Raising a lower bound a few operators at a time: 6 electrons in 5 orbitals of triplet 1,3,5-triazine with its C5–H9 bond stretched to 2.05 Å

Triplet 1,3,5-triazine (C₃H₃N₃, SMILES c1ncncn1, with its heavy atoms numbered from the left), with its C5–H9 bond stretched from 1.07 to 2.05 Å. Bond lengths in Å: C1–N2, N4–C5 1.40; N2–C3, C5–N6, C1–N6 1.30. We keep 6 electrons in 5 localized ROHF/6-31G orbitals of the triplet, and freeze the other 36. Filled in the mean field: 1 = π(C1–N6–C5), 2 = π(C1–N2–C3). Half filled: 3 = sp(N6), 4 = p(C1) − p(N2) + p(N4) − p(C5). Empty: 5 = π*(C1–N6–C5).

Let a_p and b_p remove an up and a down electron from orbital p, and E_pq = a_p†a_q + b_p†b_q. Then H = Σ h_pq E_pq + ½ Σ (pq|rs) (E_pq E_rs − δ_qr E_ps) is defined by these rounded integrals, with h_pq = h_qp and (pq|rs) = (qp|rs) = (rs|pq). Any others are set to zero. That can drop small repulsion integrals, apart from their mean field, which we add to h. With that and the rounding, this H is only a model of the active space. Energies are in millihartree.
h11 = −2374, h22 = −1956, h33 = −2275, h44 = −1627, h55 = −1777, h12 = −71, h14 = −55, h15 = 207, h24 = −22, h25 = −44, h45 = −94
(11|11) = 523, (11|22) = 252, (11|33) = 478, (11|44) = 309, (11|55) = 441, (22|22) = 461, (22|33) = 239, (22|44) = 307, (22|55) = 288, (33|33) = 569, (33|44) = 280, (33|55) = 404, (44|44) = 334, (44|55) = 338, (55|55) = 431
(12|12) = 14, (13|13) = 25, (14|14) = 43, (15|15) = 104, (23|23) = 2, (24|24) = 63, (25|25) = 36, (34|34) = 2, (35|35) = 17, (45|45) = 99
(11|12) = 8, (11|14) = 5, (11|15) = −115, (11|24) = 44, (11|25) = 25, (11|45) = −5, (22|12) = 6, (22|14) = 32, (22|15) = 25, (22|24) = −79, (22|25) = −20, (22|45) = 71, (33|12) = 2, (33|14) = 4, (33|15) = −124, (33|24) = 27, (33|25) = 16, (33|45) = −8, (44|12) = 2, (44|14) = −10, (44|15) = 24, (44|24) = 8, (44|25) = −3, (44|45) = −13, (55|12) = 14, (55|14) = 8, (55|15) = −44, (55|24) = 40, (55|25) = 26, (55|45) = 7
(12|14) = 21, (12|15) = 7, (12|24) = 10, (12|25) = 19, (12|45) = 28, (13|35) = −18, (14|15) = −2, (14|24) = −4, (14|25) = 25, (14|45) = 61, (15|24) = 3, (15|45) = 7, (24|25) = 31, (24|45) = −17, (25|45) = 33

E₀ is the lowest energy of this finite-basis H for N↑ = 4 up and N↓ = 2 down electrons. Write u_p = a_p†a_p and d_p = b_p†b_p for the occupations. ⟨H⟩ is linear in the moments, the expectation values of normal-ordered products, which make up the reduced density matrices (RDMs). As H is real, we can take the state to be real, so that a product and its adjoint have the same moment. Minimizing ⟨H⟩ over all values of the moments that meet a chosen set of necessary conditions is a semidefinite program, and gives a lower bound (the variational 2-RDM method, or bootstrap).

The N-representability conditions that we impose are:
- Sum rules: ⟨(N↑ − 4)X⟩ = ⟨(N↓ − 2)X⟩ = 0, where X is 1, a_p†a_q or b_p†b_q.
- Box bounds: a product of occupations has a moment between 0 and 1, and any other moment is within ±0.5.
- ⟨A†A⟩ ≥ 0 for each single operator A that is a product of one or two creators or annihilators.
- The square O†O has ⟨O†O⟩ ≥ 0 for every real combination O of the operators in a chosen basis, so that their moment matrix ⟨A†B⟩ is positive semidefinite. It has a block for each way of changing N↑ and N↓: a†a (with b†b and 1), a†b, b†a, aa, ba, bb, a†a†, a†b†, b†b†, a, b, a† and b†. Complete blocks give the P (pair), Q (hole pair) and G (particle–hole) conditions.

This H is small enough to diagonalize, so we do that first. To make a trial state, we take the main kets of the exact lowest state, and optimize and round their amplitudes. This trial state, which we don't normalize, gives an upper bound. In its kets, pq creates the singlet pair a_p†b_q† + a_q†b_p†, pp creates a_p†b_p†, and a lone p creates a_p†.
ψ = 100|11 22 3 4⟩ − 13|14 22 3 5⟩ − 11|22 55 3 4⟩ − 6|13 22 4 5⟩ − 4|11 55 2 3⟩ + 3|11 44 3 5⟩ − 3|11 55 3 4⟩ + 2|11 24 3 5⟩ − 2|15 22 3 4⟩ − 2|25 44 1 3⟩ + |11 45 2 3⟩
Its energy is U ≈ −7813.804, and its correlation energy, counted from its first ket, is 27. The orbitals hold 1.95, 1.99, 1.00, 1.00 and 0.05 electrons, each rounded separately. By the gap we mean U minus the lower bound, and by a gain or loss a rise or fall of the lower bound. We also solve with complete blocks beforehand, and use that bound and E₀ to judge our progress and decide when to stop.

We start from the 139 operators that come nearest to annihilating ψ, and add 6 by a quick search that, after each solve, takes the candidate with the highest estimated gain per operator. That gives this basis:
Block a†a: all but the constant, u1, u2, u3, u4, a5†a1, a5†a3, d1, d2, b3†b1, b3†b2, b4†b1, b5†b1 and b5†b2
Block a†b: all but a5†b2
Block b†a: b1†a1, b1†a2, b1†a3, b1†a4, b1†a5, b2†a1, b2†a2, b2†a3, b2†a4, b2†a5, b3†a5, b4†a5, b5†a5
Block aa: a5a1, a5a2, a5a3, a5a4
Block ba: all but b1a1, b2a1, b1a2, b2a2, b1a3, b2a3, b1a4 and b2a4
Block bb: all but b2b1
Block a†b†: all but a5†b4†
Block b†b†: all but b3†b4†, b3†b5† and b4†b5†
Block a: a5
Block b: b3, b4, b5
Block a†: all but a5†
Block b†: b1†, b2†
The bound is then −7827.84.

At each step we look for single operators or small groups that would rule out the current minimizer, and shortlist them, mainly by cheap estimates that use ψ. We try each candidate by solving again, and keep the one that raises the bound most per operator. Those that we show or work through are picked afterwards: the winner, and a sample that favours large gains and violations. Choices are made before rounding, and ties or very near ties are broken arbitrarily. Gains, losses and computed bounds follow from the rounded gaps, so a very small gain or loss shows as zero. Moments, matrix entries, weights and other diagnostics are each rounded from unrounded values, so they can disagree in the last digits, or show as zero when small. Numbers are computed in floating point unless they are called proved. Proved bounds are rounded outwards, and the windows between them come from the printed numbers, as do percentages. By the minimizer we mean the optimal moments, taken near their analytic centre if they aren't unique.

The dual solution is a certificate: it writes ⟨H⟩ as the bound plus nonnegative terms, such as weighted squares. A term's slack is its value in ψ, so the slacks add up to the gap and show where the bound, or ψ, falls short. In a tight certificate, an operator's square can therefore have a large weight only if the operator nearly annihilates ψ. A certificate's split into squares isn't unique, so squares that we quote in different places can come from different splits. If a square averages to −v at the minimizer, forcing it up to zero should raise the bound by about kv²/2, where k is its stiffness. A new operator often gains more than that, since it allows other squares too. One extra solve gives the stiffness of every square: 1/k = gᵀ(∇²Φ)⁻¹g, where g is the gradient of that average with respect to the independent moments, and Φ = −μ Σ log det is the interior-point solver's barrier, summed over the blocks and scalar inequalities, at the central path's point with μ = gap/200.

Step 1. The gap is 14.04. We try 22 candidates, and show 8.
Slack in each block or other part of the certificate, leaving out any that rounds to zero: a†a 6.5, a†b 2.8, bb 2.1, a†b† 2.6.
Terms with most slack, taking at most one from each block: the square of a2†a5 − 0.69 b1†b5 − 0.34 a2†a1 − 0.22 a4†a5 + … with weight 180 has 3.9; the square of a2†b2† + 0.48 a1†b1† + 0.21 a4†b4† − 0.21 a2†b4† + … with weight 366 has 1.4.
The off-diagonal moments that lower the minimizer's energy most, relative to ψ, are ⟨a1†b1†b5a5⟩ = −0.135 (−0.106 in ψ; coefficient 208 in ⟨H⟩, counting every term with this moment), ⟨d3a1†a5⟩ = 0.022 (0.000 in ψ; coefficient −248 in ⟨H⟩), ⟨a2†b2†b4a5⟩ = −0.09 (−0.03 in ψ; coefficient 62 in ⟨H⟩) and ⟨u3a1†a5⟩ = 0.064 (0.050 in ψ; coefficient −212 in ⟨H⟩).
add | lowest eigenvector of the enlarged matrix | eigenvalue −v | eigenvector's square in ψ | k | kv²/2 | gain
a5†a1 | 0.8 b1†b5 + 0.3 b2†b4 − 0.2 d3 + 0.1 a5†a1 + … | −0.017 | 0.0080 | 8400 | 1.2 | 2.09
b3†b2 | 0.7 a3†a5 + 0.7 a3†a1 − 0.2 b3†b5 + 0.04 b3†b2 + … | −0.0011 | 0.0043 | 19000 | 0.01 | 0.03
b5†b1 | 0.7 a1†a5 − 0.5 b2†b4 − 0.3 d3 + 0.2 b5†b1 + … | −0.018 | 0.010 | 9000 | 1.5 | 2.14
a5†b2 | 0.5 a2†b4 − 0.5 a4†b4 + 0.4 a4†b5 − 0.2 a5†b2 + … | −0.029 | 0.013 | 3000 | 1.3 | 3.31
b2b1 | 0.6 b5b4 − 0.6 b5b2 + 0.3 b4b1 + 0.1 b2b1 + … | −0.0050 | 0.0090 | 6100 | 0.08 | 0.16
a1†a4†, a2†a5†, a4†a5† | 0.7 a4†a5† − 0.6 a2†a5† − 0.4 a1†a4† | −0.016 | 0 | 4000 | 0.51 | 1.45
a2†a5†, a4†a5† | 0.7 a2†a5† − 0.7 a4†a5† | −0.013 | 0 | 6200 | 0.52 | 1.21
a5†b4† | 0.6 a4†b1† + 0.5 a2†b2† − 0.5 a4†b2† + 0.2 a5†b4† + … | −0.036 | 0.0085 | 5200 | 3.4 | 4.46
We keep a5†b4†. To see why a4†b1† and a5†b4† go together, note that a4†b1†|14 22 3 5⟩ = a5†b4†|11 22 3 4⟩. These kets have amplitudes −13 and 100 in ψ, so they cancel in a4†b1† + 0.13 a5†b4†. Its square averages to 0.00001 in ψ, against 0.016 for a4†b1† alone.

Step 2. The gap is 9.58. We try 23 candidates, and show 8.
Terms with most slack: the square of b1†b5 − 0.42 d3 − 0.37 a2†a5 + 0.35 b4†b5 + … with weight 146 has 3.5; the square of a1†b5 − 0.65 a1†b2 − 0.51 a2†b1 + 0.44 a4†b5 + … with weight 122 has 1.0.
(a) The minimizer has ⟨b1†b2†b5b4⟩ = −0.127 (−0.02 in ψ; coefficient 44 in ⟨H⟩), ⟨a1†b1†b5a5⟩ = −0.141 (−0.11 in ψ; coefficient 208 in ⟨H⟩), ⟨u1⟩ = 0.97, ⟨d2⟩ = 0.94, ⟨d5⟩ = 0.026, ⟨u1u5⟩ = 0.05, ⟨d1d5⟩ = 0.001, ⟨d2d4⟩ = 0.00 and ⟨a1†b4†b2a5⟩ = 0.00. For O = b1†b5 + 0.2 a5†a1 − 0.13 b4†b2,
⟨O†O⟩ = [⟨d5⟩ − ⟨d1d5⟩] + 0.04[⟨u1⟩ − ⟨u1u5⟩] + 0.0169[⟨d2⟩ − ⟨d2d4⟩] + 0.4⟨a1†b1†b5a5⟩ + 0.26⟨b1†b2†b5b4⟩ − 0.052⟨a1†b4†b2a5⟩ = 0.0250 + 0.0368 + 0.0159 − 0.0564 − 0.0330 + 0.0000 = −0.0117, against 0.020 in ψ.
Adding a5†a1 would give the enlarged matrix the lowest eigenvalue −0.018, whose eigenvector's square has stiffness 21000, which suggests a gain of 3.4. It gains 3.21.
(b) The minimizer has ⟨d1d2⟩ = 0.92 and ⟨d4d5⟩ = 0.005. For O = b5b4 + 0.1 b2b1,
⟨O†O⟩ = ⟨d4d5⟩ + 0.01⟨d1d2⟩ + 0.2⟨b1†b2†b5b4⟩ = 0.0050 + 0.0092 − 0.0254 = −0.0112, against 0.0062 in ψ.
Adding b2b1 would give eigenvalue −0.014 and stiffness 8400, so we expect 0.82. It gains 1.13.
(c) The minimizer has ⟨b1†b2†b5b4⟩ = −0.13 (−0.02 in ψ; coefficient 44 in ⟨H⟩) and ⟨u1u5⟩ = 0.047 (0.025 in ψ). For A = a1†a5, B = b2†b4 and C = b5†b1,
⟨A†A⟩ = ⟨u5⟩ − ⟨u1u5⟩ = 0.026
⟨A†B⟩ = ⟨a1†b4†b2a5⟩ = 0.003, ⟨B†B⟩ = ⟨d4⟩ − ⟨d2d4⟩ = 0.033
⟨A†C⟩ = ⟨a1†b1†b5a5⟩ = −0.141, ⟨B†C⟩ = −⟨b1†b2†b5b4⟩ = 0.127, ⟨C†C⟩ = ⟨d1⟩ − ⟨d1d5⟩ = 0.94
So O = A − 0.8B + 0.3C has ⟨O†O⟩ = −0.019, against 0.033 in ψ.
Adding b5†b1 would give eigenvalue −0.021 and stiffness 9200, so we expect 2.0. It gains 3.12.
Gains from other candidates: u1 → 0.06; d1 → 0.08; d2 → 0.10; b4†b1 → 2.42; a2†a5† and a4†a5† → 0.54.
We keep a5†a1, which moves an electron from π(C1–N6–C5) to π*(C1–N6–C5). Note that b1†b5|22 55 3 4⟩ = a5†a1|11 22 3 4⟩. These kets have amplitudes −11 and 100 in ψ, so they cancel in b1†b5 + 0.11 a5†a1. Its square averages to 0.00078 in ψ, against 0.012 for b1†b5 alone. The new certificate has a5†a1 in the square of b1†b5 − 0.29 d3 − 0.27 a2†a5 + 0.12 a5†a1 + …, with weight 239, and its cross terms with a5†a1 supply 58 of the coefficient 208 of ⟨a1†b1†b5a5⟩ in ⟨H⟩.

Step 3. The gap is 6.37. We try 23 candidates, and show 11.
Terms with most slack: the square of b1†b5 + 0.36 b4†b5 − 0.35 d3 + 0.25 a1†a5 + … with weight 213 has 1.5; the square of b4b2 + 0.63 b5b1 + 0.38 b5b2 + 0.24 b5b4 + … with weight 52 has 0.6.
(a) The minimizer has ⟨b1†b2†b5b4⟩ = −0.08 (−0.02 in ψ; coefficient 44 in ⟨H⟩) and ⟨u2u5⟩ = 0.061 (0.036 in ψ). For A = a4†a5, B = a2†a5, C = b2†b5 and D = b4†b1,
⟨A†A⟩ = ⟨u5⟩ − ⟨u4u5⟩ = 0.031
⟨A†B⟩ = −⟨u5a2†a4⟩ = −0.0017, ⟨B†B⟩ = ⟨u5⟩ − ⟨u2u5⟩ = 0.005
⟨A†C⟩ = ⟨a4†b5†b2a5⟩ = −0.0016, ⟨B†C⟩ = ⟨a2†b5†b2a5⟩ = −0.0006, ⟨C†C⟩ = ⟨d5⟩ − ⟨d2d5⟩ = 0.019
⟨A†D⟩ = ⟨a4†b1†b4a5⟩ = −0.145, ⟨B†D⟩ = ⟨a2†b1†b4a5⟩ = −0.030, ⟨C†D⟩ = ⟨b1†b2†b5b4⟩ = −0.076, ⟨D†D⟩ = ⟨d1⟩ − ⟨d1d4⟩ = 0.94
So O = A + 0.8B + 0.8C + 0.2D has ⟨O†O⟩ = −0.014, against 0.0072 in ψ.
Adding b4†b1 would give eigenvalue −0.015 and stiffness 7700, so we expect 0.87. It gains 1.68.
(b) The minimizer has ⟨u5d4⟩ = 0.029 (0.018 in ψ) and ⟨b2†b4⟩ = −0.04 (0.00 in ψ; coefficient −44 in ⟨H⟩). For A = a4†b5, B = a5†b4 and C = a5†b2,
⟨A†A⟩ = ⟨d5⟩ − ⟨u4d5⟩ = 0.0026
⟨A†B⟩ = −⟨a4†b4†b5a5⟩ = 0.0028, ⟨B†B⟩ = ⟨d4⟩ − ⟨u5d4⟩ = 0.0030
⟨A†C⟩ = −⟨a4†b2†b5a5⟩ = 0.045, ⟨B†C⟩ = ⟨b2†b4⟩ − ⟨u5b2†b4⟩ = −0.036, ⟨C†C⟩ = ⟨d2⟩ − ⟨u5d2⟩ = 0.91
So O = A − 0.9B − 0.1C has ⟨O†O⟩ = −0.0064, against 0.0037 in ψ.
Adding a5†b2 would give eigenvalue −0.0083 and stiffness 10000, so we expect 0.34. It gains 1.00.
Gains from other candidates: u1 → 0.18; u3 → 0.21; u4, d1 and b5†b1 → 3.73; b3†b2 → 0.02; b5†b1 → 1.24; b5†b2 → 1.04; b2b1 → 0.13; a1†a3† and a3†a5† → 0.92; a1†a4†, a2†a5† and a4†a5† → 1.11.
We keep b4†b1. Note that a4†a5|14 22 3 5⟩ = b4†b1|11 22 3 4⟩. These kets have amplitudes −13 and 100 in ψ, so they cancel in a4†a5 + 0.13 b4†b1. Its square averages to 0.0025 in ψ, against 0.019 for a4†a5 alone.

Step 4. The gap is 4.69. We try 20 candidates, and show 6.
Terms with most slack: the square of b1†b4 + 0.93 b1†b5 + 0.82 b4†b5 + 0.68 a4†a5 + … with weight 69 has 1.0; the square of b5b2 + 0.84 b4b1 + 0.64 b5b4 + 0.2 b4b2 + … with weight 33 has 0.5; the square of a2†b1 + 0.79 a1†b2 − 0.68 a1†b5 + 0.44 a4†b1 + … with weight 92 has 0.38.
Off the diagonal, the energy is lowered most by ⟨d3a1†a5⟩ = 0.014 (0.000 in ψ; coefficient −248 in ⟨H⟩), ⟨b1†b5⟩ = −0.033 (−0.024 in ψ; coefficient 414 in ⟨H⟩), ⟨u3a1†a5⟩ = 0.065 (0.050 in ψ; coefficient −212 in ⟨H⟩) and ⟨b2†b5⟩ = 0.039 (0.010 in ψ; coefficient −88 in ⟨H⟩).
The minimizer has ⟨a1†b1†b5a5⟩ = −0.1139 (−0.106 in ψ; coefficient 208 in ⟨H⟩), ⟨a2†b2†b5a5⟩ = −0.0363 (−0.029 in ψ; coefficient 72 in ⟨H⟩), ⟨u1d1⟩ = 0.947, ⟨u2d2⟩ = 0.96, ⟨u4d2⟩ = 0.93, ⟨u5d5⟩ = 0.01628, ⟨d2a2†a4⟩ = 0.00, ⟨a1†b1†b2a2⟩ = 0.004, ⟨a1†b1†b2a4⟩ = 0.005 and ⟨a4†b2†b5a5⟩ = −0.0408. For O = b5a5 + 0.12 b1a1 + 0.04 b2a2 + 0.04 b2a4,
⟨O†O⟩ = ⟨u5d5⟩ + 0.0144⟨u1d1⟩ + 0.0016⟨u2d2⟩ + 0.0016⟨u4d2⟩ + 0.24⟨a1†b1†b5a5⟩ + 0.08⟨a2†b2†b5a5⟩ + 0.08⟨a4†b2†b5a5⟩ + 0.0096⟨a1†b1†b2a2⟩ + 0.0096⟨a1†b1†b2a4⟩ + 0.0032⟨d2a2†a4⟩ = 0.03294 (diagonal) − 0.03342 (cross terms) = −0.00048, against 0.00041 in ψ.
Adding b1a1, b2a2 and b2a4 would give eigenvalue −0.0023 and stiffness 33000, so we expect 0.09. They gain 0.13, though none of them helps alone.
Other candidates:
add | eigenvector | −v | in ψ | k | kv²/2 | gain
1 | 0.7 b1†b5 − 0.5 b1†b4 − 0.4 b2†b5 + 0.04 + … | −0.0011 | 0.0018 | 59000 | 0.04 | 0.12
u3, u4, b5†b1 | 0.7 a1†a5 − 0.4 u3 − 0.4 d3 + 0.3 u4 + … | −0.016 | 0.0011 | 6600 | 0.84 | 2.43
u4, d1, b5†b1 | 0.6 a1†a5 − 0.5 d3 − 0.4 d1 + 0.4 u4 + … | −0.016 | 0.0027 | 9500 | 1.2 | 2.75
b5†b1 | 0.7 a1†a5 + 0.4 b2†b1 − 0.4 d3 + 0.1 b5†b1 + … | −0.0067 | 0.0036 | 25000 | 0.56 | 0.89
a5†b2 | 0.4 a4†b5 + 0.4 a5†b5 + 0.4 a2†b5 − 0.1 a5†b2 + … | −0.0076 | 0.0019 | 9400 | 0.27 | 0.75
We keep u4, d1 and b5†b1. Note that d1|11 22 3 4⟩ = u4|11 22 3 4⟩. So this ket of ψ is annihilated by d1 − u4. Its square averages to 0.019 in ψ, against 1.0 for d1 alone. The new certificate has u4 in the square of a1†a5 + 0.9 b1†b5 − 0.56 d3 − 0.47 d1 + 0.45 u4 + …, with weight 147.

Step 5. The gap is 1.937. We try 16 candidates, and show 7.
Slack by part: a†a 1.40, a†b 0.21, bb 0.10, a†b† 0.23.
Terms with most slack: the square of a1†a5 + 0.83 a1†a4 + 0.8 b4†b5 + 0.74 a4†a5 + … with weight 61 has 0.58; the square of a2†b2† + 0.54 a1†b1† + 0.4 a4†b2† + 0.29 a2†b1† + … with weight 213 has 0.14.
Off the diagonal, the energy is lowered most by ⟨a1†a5⟩ = 0.047 (0.050 in ψ; coefficient 414 in ⟨H⟩), ⟨a4†b2†b5a5⟩ = −0.058 (−0.038 in ψ; coefficient 66 in ⟨H⟩), ⟨a2†b2†b5a5⟩ = −0.046 (−0.029 in ψ; coefficient 72 in ⟨H⟩) and ⟨d2a4†a5⟩ = −0.008 (0.000 in ψ; coefficient 142 in ⟨H⟩).
add | eigenvector | −v | in ψ | k | kv²/2 | gain
1 | 0.4 a1†a4 − 0.4 b2†b1 + 0.3 b4†b5 + 0.5 + … | −0.0012 | 0.00077 | 140000 | 0.10 | 0.189
u1 | 0.5 u1 − 0.4 d1 − 0.4 d4 − 0.3 b2†b1 + … | −0.0021 | 0.00069 | 51000 | 0.11 | 0.228
b3†b1 | 0.7 a3†a5 + 0.5 a3†a1 − 0.3 b3†b5 − 0.05 b3†b1 + … | −0.0018 | 0.00033 | 90000 | 0.15 | 0.183
b5†b2 | 0.6 a2†a5 + 0.6 a4†a5 + 0.3 b1†b4 + 0.07 b5†b2 + … | −0.0037 | 0.0012 | 58000 | 0.40 | 0.549
a5†b2 | 0.6 a4†b5 + 0.5 a2†b5 − 0.3 a4†b4 − 0.1 a5†b2 + … | −0.0052 | 0.00085 | 23000 | 0.31 | 0.511
b1a1, b2a2, b2a4 | 0.9 b5a5 + 0.2 b4a4 − 0.2 b5a4 − 0.1 b4a1 + … | −0.0025 | 0.0011 | 52000 | 0.16 | 0.243
a1†a2†, a2†a5† | 0.7 a1†a2† − 0.7 a2†a5† | −0.0020 | 0 | 62000 | 0.12 | 0.195
We keep b5†b2, which moves an electron from π(C1–N2–C3) to π*(C1–N6–C5). Note that a2†a5|11 55 3 4⟩ = b5†b2|11 22 3 4⟩. These kets have amplitudes −3 and 100 in ψ, so they cancel in a2†a5 + 0.03 b5†b2. Its square averages to 0.0017 in ψ, against 0.0025 for a2†a5 alone.

Step 6. The gap is 1.388. We try 16 candidates, and show 10.
Terms with most slack: the square of a1†a5 + 0.69 b1†b5 − 0.63 d3 + 0.54 a4†a5 + … with weight 133 has 0.41; the square of a5†b5 + 0.83 a4†b1 + 0.65 a1†b2 − 0.44 a1†b1 + … with weight 52 has 0.10.
(a) The minimizer has ⟨a4†b2†b5a5⟩ = −0.054 (−0.038 in ψ; coefficient 66 in ⟨H⟩) and ⟨a2†b2†b5a5⟩ = −0.040 (−0.029 in ψ; coefficient 72 in ⟨H⟩). For A = a4†b5, B = a2†b5 and C = a5†b2,
⟨A†A⟩ = ⟨d5⟩ − ⟨u4d5⟩ = 0.0014
⟨A†B⟩ = −⟨d5a2†a4⟩ = 0.0009, ⟨B†B⟩ = ⟨d5⟩ − ⟨u2d5⟩ = 0.0010
⟨A†C⟩ = −⟨a4†b2†b5a5⟩ = 0.054, ⟨B†C⟩ = −⟨a2†b2†b5a5⟩ = 0.040, ⟨C†C⟩ = ⟨d2⟩ − ⟨u5d2⟩ = 0.95
So O = A + 0.7B − 0.1C has ⟨O†O⟩ = −0.0038, against 0.0015 in ψ.
Adding a5†b2 would give eigenvalue −0.0047 and stiffness 27000, so we expect 0.30. It gains 0.465.
(b) The minimizer has ⟨a4†b2†b5a5⟩ = −0.054 (−0.038 in ψ; coefficient 66 in ⟨H⟩), ⟨a2†b2†b5a5⟩ = −0.040 (−0.029 in ψ; coefficient 72 in ⟨H⟩), ⟨u1d1⟩ = 0.96, ⟨u2d2⟩ = 0.99, ⟨u4d2⟩ = 0.97, ⟨u5d5⟩ = 0.0137, ⟨d2a2†a4⟩ = 0.00, ⟨a1†b1†b2a2⟩ = 0.00, ⟨a1†b1†b2a4⟩ = 0.01 and ⟨a1†b1†b5a5⟩ = −0.1026. For O = b5a5 + 0.1 b1a1 + 0.05 b2a4 + 0.04 b2a2,
⟨O†O⟩ = ⟨u5d5⟩ + 0.01⟨u1d1⟩ + 0.0025⟨u4d2⟩ + 0.0016⟨u2d2⟩ + 0.2⟨a1†b1†b5a5⟩ + 0.1⟨a4†b2†b5a5⟩ + 0.08⟨a2†b2†b5a5⟩ + 0.01⟨a1†b1†b2a4⟩ + 0.008⟨a1†b1†b2a2⟩ + 0.004⟨d2a2†a4⟩ = 0.02731 (diagonal) − 0.02902 (cross terms) = −0.00171, against 0.00049 in ψ.
Adding b1a1, b2a2 and b2a4 would give eigenvalue −0.0020 and stiffness 70000, so we expect 0.14. They gain 0.219, though none of them helps alone.
Gains from other candidates: the constant → 0.172; u1 → 0.173; d2 → 0.172; b3†b2 → 0.009; b1a1, b1a4 and b2a4 → 0.104; b1a1 and b2a4 → 0.028; b2b1 → 0.011; a1†a3† and a3†a5† → 0.136.
We keep a5†b2, which moves an electron from π(C1–N2–C3) to π*(C1–N6–C5) and flips its spin. The new certificate has a5†b2 in the square of a4†b5 + 0.55 a2†b5 + 0.54 a5†b5 − 0.1 a5†b2 + …, with weight 123, and its cross terms with a5†b2 supply 24 of the coefficient 66 of ⟨a4†b2†b5a5⟩ in ⟨H⟩.

With 8 operators added, the bound is −7814.727 and the gap is 0.923. We stop here, because little is left to gain in this way.

To judge what completing one block would gain, we can add up kv²/2 over the negative eigenvectors that it would have at the last minimizer:
block | lowest eigenvalue | Σ kv²/2 | gain
a†a | −0.0017 | 0.11 | 0.278
b†a | 0.0013 | 0 | 0.000
aa | 0.018 | 0 | 0.000
ba | 0.0002 | 0 | 0.000
bb | 0 | 0 | 0.000
a†a† | −0.0016 | 0.084 | 0.192
b†b† | 0.0004 | 0 | 0.000
Completing every block, which gives all of P, Q and G, would leave a gap of 0.567. Adding the T1 and T2 conditions as well, ⟨O†O + OO†⟩ ≥ 0 for every cubic O, would leave 0.376.

To see which of the first 5 choices still matter, we take each out of the final basis in turn:
operators | gain when added | loss if removed now
a5†b4† | 4.46 | 1.482
a5†a1 | 3.21 | 0.241
b4†b1 | 1.68 | 0.797
u4, d1, b5†b1 | 2.75 | 2.53
b5†b2 | 0.549 | 0.503

The sum-of-squares certificate for the conditions that we chose, rounded to rational numbers and verified in exact arithmetic, proves E₀ ≥ −7814.727. These are some of its main squares:
weight | operator | slack
309 | a1†b5 + 0.2 a1†b1 − 0.18 a3†b3 − 0.12 a5†b1 + … | 0.02
257 | a1†a5 − 0.53 d3 − 0.35 d1 + 0.33 b1†b5 + … | 0.25
182 | a1†b1† + 0.46 a4†b2† − 0.32 a4†b1† − 0.25 a5†b1† + … | 0.02
85 | b1†b5 + 0.52 a4†a5 + 0.46 a1†a4 + 0.3 b5†b4 + … | 0.04
80 | a4†b1† − 0.58 a5†b1† + 0.47 a2†b4† + 0.44 a1†b4† + … | 0.02
66 | a1†a4 + 0.77 b5†b4 + 0.5 a4†a5 + 0.45 b1†b4 + … | 0.11
Since a1†a5 puts an electron into the nearly full π(C1–N6–C5), it nearly annihilates ψ, and its square averages to only 0.014 there.

With the trial state, we have proved −7814.727 ≤ E₀ ≤ −7813.803, a window of 0.924, or 3.4% of ψ's correlation energy. Our earlier diagonalization gave E₀ ≈ −7814.180, so the lower bound is off by 0.547 and the upper by 0.377.